Temple's bound for He₂H₂⁵⁺ as an uneven chain

Nuclei 1–4, of charges 2, 1, 1, 2, are fixed on the z axis at 0, 1, 3 and 4.5. An electron in ℝ³, at distances r₁, …, r₄ from them, has H = −½Δ − 2/r₁ − 1/r₂ − 1/r₃ − 2/r₄ in atomic units. We enclose its ground energy E from a trial function's mean ⟨H⟩ and variance σ².

Bounds are rounded outwards (lower ones down, upper ones up), and gaps come from the printed numbers. Each basis's ⟨H⟩ and Eckart's numerator are rounded up, and ρ and Eckart's denominator down.

The point group is C∞v, and no two sites are equivalent. The distances, which the sums use unrounded, are
site | to 1 | to 2 | to 3 | to 4 | others' charge/distance, summed | ⟨H⟩ in its 1s orbital
1 | 0 | 1 | 3 | 4.5 | 1.78 | −3.72
2 | 1 | 0 | 2 | 3.5 | 3.07 | −3.00
3 | 3 | 2 | 0 | 1.5 | 2.50 | −2.80
4 | 4.5 | 3.5 | 1.5 | 0 | 1.40 | −3.39

The ground state has no node, so the group leaves it unchanged, and all trial functions below are invariant too. If ρ is at most the next level of that symmetry, then ⟨(H−E)(H−ρ)⟩ ≥ 0, so E ≥ ⟨H⟩ − σ²/(ρ − ⟨H⟩) once ⟨H⟩ < ρ. Birman–Schwinger with N Sturmian shells on each of the 4 sites and a bounded tail certifies these floors under the first three such levels:
N | lowest | second | third | time
2 | −5.77 | −5.59 | −3.80 | 20 ms
4 | −4.50 | −4.15 | −2.91 | 20 ms
6 | −4.11 | −3.73 | −2.75 | 20 ms
8 | −3.98 | −3.59 | −2.69 | 40 ms
12 | −3.91 | −3.51 | −2.65 | 80 ms
20 | −3.876 | −3.480 | −2.630 | 0.7 s
So take ρ = −3.48.

As a first trial function u, add up
2e^(−0.5r₁²) + 10e^(−4r₁²);
2e^(−0.5r₂²) + 3e^(−4r₂²).
With T = −½Δ and V = T − H, normalized u has ⟨T⟩ = 1.715, ⟨V⟩ = 5.422, ‖Tu‖² = 10.88, 2⟨Tu,Vu⟩ = 33.05 and ⟨V²⟩ = 40.85. So ⟨H⟩ is in [−3.708, −3.707] and σ² = ‖Hu‖² − ⟨H⟩² ≈ 10.88 − 33.05 + 40.85 − 13.74, from unrounded integrals, is at most 4.94, which gives E ≥ −3.708 − 4.94/0.227 ≥ −25.5.

Now give each site Gaussians with exponents 0.1×2.5ʲ, j = 0–31 for s, 1–10 for p, 1–6 for d and 2–4 for f, and keep their combinations of that symmetry; the interval integrals take 3.7 s. Temple uses the Ritz vector, and Lehmann's bound is Temple's maximized over the basis, which grows in j or in angular momentum, whichever gives the smaller σ². The split is the percentage of σ² within 0.06 of a site, from 0.06 to 0.6, and beyond 0.6 (uncertified).
basis | size | ⟨H⟩ | σ² ≤ | split | Temple | Lehmann | its gap/(−E)
s, j≤3 | 16 | −3.691 | 4.11 | 39/53/8 | −23.17 | −21.27 | 455%
s, j≤6 | 28 | −3.846 | 2.84 | 85/14/1 | −11.61 | −10.07 | 161%
s, j≤10 | 44 | −3.851 | 0.640 | 84/11/5 | −5.58 | −5.41 | 40%
s, j≤15 | 64 | −3.851 | 0.156 | 37/45/18 | −4.28 | −4.26 | 11%
sp, j≤15 | 104 | −3.866 | 0.0614 | 92/6/2 | −4.03 | −4.02 | 4.0%
sp, j≤20 | 124 | −3.8667 | 0.0105 | 55/32/13 | −3.894 | −3.893 | 0.68%
sp, j≤25 | 144 | −3.8667 | 0.00541 | 13/61/26 | −3.881 | −3.880 | 0.34%
spd, j≤25 | 168 | −3.86700 | 0.000776 | 77/14/9 | −3.8691 | −3.8690 | 0.052%
spd, j≤31 | 192 | −3.867006 | 0.000230 | 22/48/30 | −3.86761 | −3.86753 | 0.014%
spdf, j≤31 | 204 | −3.867010 | 0.000120 | 39/33/28 | −3.86733 | −3.86728 | 0.0070%
In the last row Temple's bound is 0.000120/0.387 ≈ 0.00031 under ⟨H⟩, and beats the Sturmian floor −3.876.

Raising the top exponent from 93132 to 9.1×10⁶ divides σ² by 5.8 and lifts Temple's bound by 0.14, while the unrounded ⟨H⟩ moves by 2×10⁻⁸. A missing cusp costs variance in proportion to (charge × ψ)² at the site. The best ψ has |ψ| = 1.5 at {1}, |ψ| = 0.57 at {2}, |ψ| = 0.039 at {3} and |ψ| = 0.033 at {4}, which, counting every site, predicts shares of 96%, 3%, <1% and <1%; within 0.06 of the sites, the row sp, j≤15 has 96%, 4%, <1% and <1%.

Leaving out some of the 204 functions moves the two unrounded bounds as follows:
left out | ⟨H⟩ rises by | Lehmann falls by
j>10 | 2.1×10⁻⁵ | 1.2
exponents up to 0.25 | 0.00014 | 0.0016
p | 0.0068 | 0.13
d | 0.00015 | 0.0083
f | 4.1×10⁻⁶ | 0.00025
those on {1} | 0.16 | 10
those on {2} | 0.011 | 0.62
those on {3} | 0.00012 | 0.00044
those on {4} | 8.1×10⁻⁵ | 2.2×10⁻⁵

The second level's floor from N = 4, −4.15, is under E itself and can't serve as ρ. With ρ = −3.73 from N = 6, Temple's last gap would be 0.00088 in place of 0.00031. Lehmann's method with two levels under ρ = −2.63 gives E ≥ −3.86710. Its floor for the second level of this symmetry, with the second Ritz value, puts that level in [−3.46975, −3.46963], which is [0.39726, 0.39747] above E. By Eckart's inequality, at most (⟨H⟩ − E)/(ρ − E) ≤ 9.0×10⁻⁵/0.387 ≤ 0.00024 of the last Ritz vector's squared norm lies outside the true state. Altogether −3.8671 ≤ E ≤ −3.86701.